Local-energy lower bounds in the S sector of charges −2, −1, +5 with masses 1, 1, 6

Particles 1, 2 and 3 have charges −2, −1, +5 and masses 1, 1, 6, and move in continuous space. With ħ = 1,
H = p₁²/2 + p₂²/2 + p₃²/12 − 10/r₁ − 5/r₂ + 2/r₁₂,
where r₁ and r₂ are measured from particle 3 and p₃ = −p₁ − p₂.
The S sector has L = 0 and even parity. Its continuum starts at E∞ = −300/7, the 1s energy of the pair (1, 3), whose reduced mass is 6/7. Bound the bottom E₁ of its spectrum from below without knowing any higher level, with gaps relative to the binding energy B = E∞ − E₁.

Bounds and the final range are rounded outwards (lower ends down, upper ends up). Gaps come from the printed numbers.

Barta's inequality. Take φ = exp(−S), which needn't be normalizable. Writing ψ = φf gives ⟨H⟩ = ∫ |φ|² Σᵢ|∇ᵢf|²/(2mᵢ) + ⟨Hφ/φ⟩, so E₁ is at least the infimum of the local energy Hφ/φ = V + Σᵢ(ΔᵢS − |∇ᵢS|²)/(2mᵢ). The poles of the potential V cancel if S's slope in each distance is exactly that pair's reduced mass times its attraction, here (6/7) × 10, (6/7) × 5 and −0.5 × 2. That gives S₀ = (60/7)r₁ + (30/7)r₂ − r₁₂ and, with θᵢ the angle at particle i,
Hφ/φ = −382/7 + (60/7) cos θ₁ + (30/7) cos θ₂ − (300/49) cos θ₃.
This is least on a straight line, since a stationary triangle would need all three cosines' coefficients to share a strict sign. With particle 1, 2 or 3 in the middle it is −3184/49, −2764/49 or −1744/49, so E₁ ≥ −3184/49. Dropping the repulsion and p₃² gives −62.5, which is better. From above, 140 Hylleraas terms give E₁ ≤ −47.4101, which sets the scale B ≈ 4.553.

Cubic corrections. Take S = S₀ + P/(ℓ² + r₁² + r₂²) with ℓ = 0.4, where the cubic P leaves those slopes unchanged wherever two particles meet. Hφ/φ is concave in P, so the best P solves a convex problem. Its terms were dropped one at a time, always the one least missed on a sample of triangles. The table admits them in the reverse order, and gives the best bound so far:
term added | E₁ ≥ | gap/B
r₂(r₁² − r₁₂²) | −3184/49 | 3.9
r₁₂² | −59.7 | 2.7
r₁³ | −54.74 | 1.6
r₂³ | −54.09 | 1.5
r₁₂³ | −53.67 | 1.4
[r₁r₂(r₁ + r₂ − r₁₂) + r₁₂(r₁² + r₂²)/2] | −53.27 | 1.3
r₁(r₂² − r₁₂²) | −51.93 | 0.99
r₂² | −51.63 | 0.93
r₁² | −51.28 | 0.85
r₁₂(r₁² − r₂²) | −51.25 | 0.84
With all the terms, ℓ = 0.1 gives −51.8, ℓ = 0.8 gives −52.18 and ℓ = 2 gives −55.33.

Certificates. Clearing denominators turns Hφ/φ − E into a polynomial of degree 11, and its Bernstein coefficients are checked to be nonnegative on boxes of size and shape that cover all triangles, however large. With P's coefficients rounded, which can cost a little,
P = 0.22r₁₂² − 0.94r₂(r₁² − r₁₂²) proves E₁ ≥ −59.7;
P = 0.31r₁₂² − 0.82r₁³ − 0.63r₂(r₁² − r₁₂²) proves E₁ ≥ −54.94;
P = 0.229r₂² + 0.319r₁₂² − 1.85r₁³ − 1.53r₂³ − 0.678r₁₂³ − 0.775r₁(r₂² − r₁₂²) − 1.22r₂(r₁² − r₁₂²) + 1.3[r₁r₂(r₁ + r₂ − r₁₂) + r₁₂(r₁² + r₂²)/2] proves E₁ ≥ −51.66. On a few triangles, the local energy of S₀ compares as follows with that for the last P, whose three parts use the unrounded slopes:
r₁, r₂, r₁₂ | Hφ/φ for S₀ | S's three slopes | V | terms linear in S | quadratic term | Hφ/φ
0.1, 0.2, 0.1 | −65.0 | 8.38, 4.04, −0.456 | −105.00 | 112.45 | −58.31 | −50.86
0.1, 0.2, 0.2 | −50.2 | 8.36, 4.14, −0.136 | −115.00 | 118.18 | −51.44 | −48.26
0.2, 0.1, 0.1 | −56.4 | 7.71, 4.43, −0.498 | −80.0 | 86.9 | −50.5 | −43.6
0.2, 0.3, 0.4 | −43.4 | 7.92, 3.93, 0.217 | −61.7 | 57.4 | −46.3 | −50.6
0.3, 0.4, 0.5 | −46.0 | 7.58, 3.72, 0.311 | −41.8 | 36.8 | −44.0 | −49.0
0.4, 0.5, 0.1 | −65.0 | 7.74, 3.67, −0.590 | −15.0 | 19.9 | −50.2 | −45.3
0.5, 0.2, 0.4 | −52.0 | 6.63, 4.62, 0.0966 | −40.00 | 42.07 | −41.84 | −39.77
0.6, 0.8, 1 | −46.0 | 7.38, 3.45, 0.303 | −20.9 | 16.9 | −41.0 | −45.0

What holds the cubic bound down at ℓ = 0.4. The dual optimum (uncertified) is a distribution over the triangles where Hφ/φ is least. Each row merges nearby triangles and shows the heaviest:
weight | r₁, r₂, r₁₂
58% | 0.171, 0.419, 0.504
18% | 0.132, 0.132, ≈ 0 (flat)
9% | infinitely large, as ≈ 0 : 1.00 : 1.00 (flat)
7% | infinitely large, as 1.00 : 1.00 : ≈ 0 (flat)
5% | ≈ 0, 0.335, 0.335 (flat)
3% | 0.229, 0.005, 0.224 (flat)
< 1% | all others

Higher degrees. Take S = S₀ + P/(ℓ² + r₁² + r₂²)ⁿ, with P of degree 2n + 1 and ℓ from a coarse scan:
n | coefficients | ℓ | E₁ ≥ | gap/B | seconds
1 | 10 | 0.4 | −51.25 | 0.84 | 2
2 | 40 | 0.4 | −47.919 | 0.11 | 6
3 | 98 | 0.2 | −47.505 | 0.021 | 50
So −47.505 ≤ E₁ ≤ −47.4101. The binding energy lies between 4.5529 and 4.6479.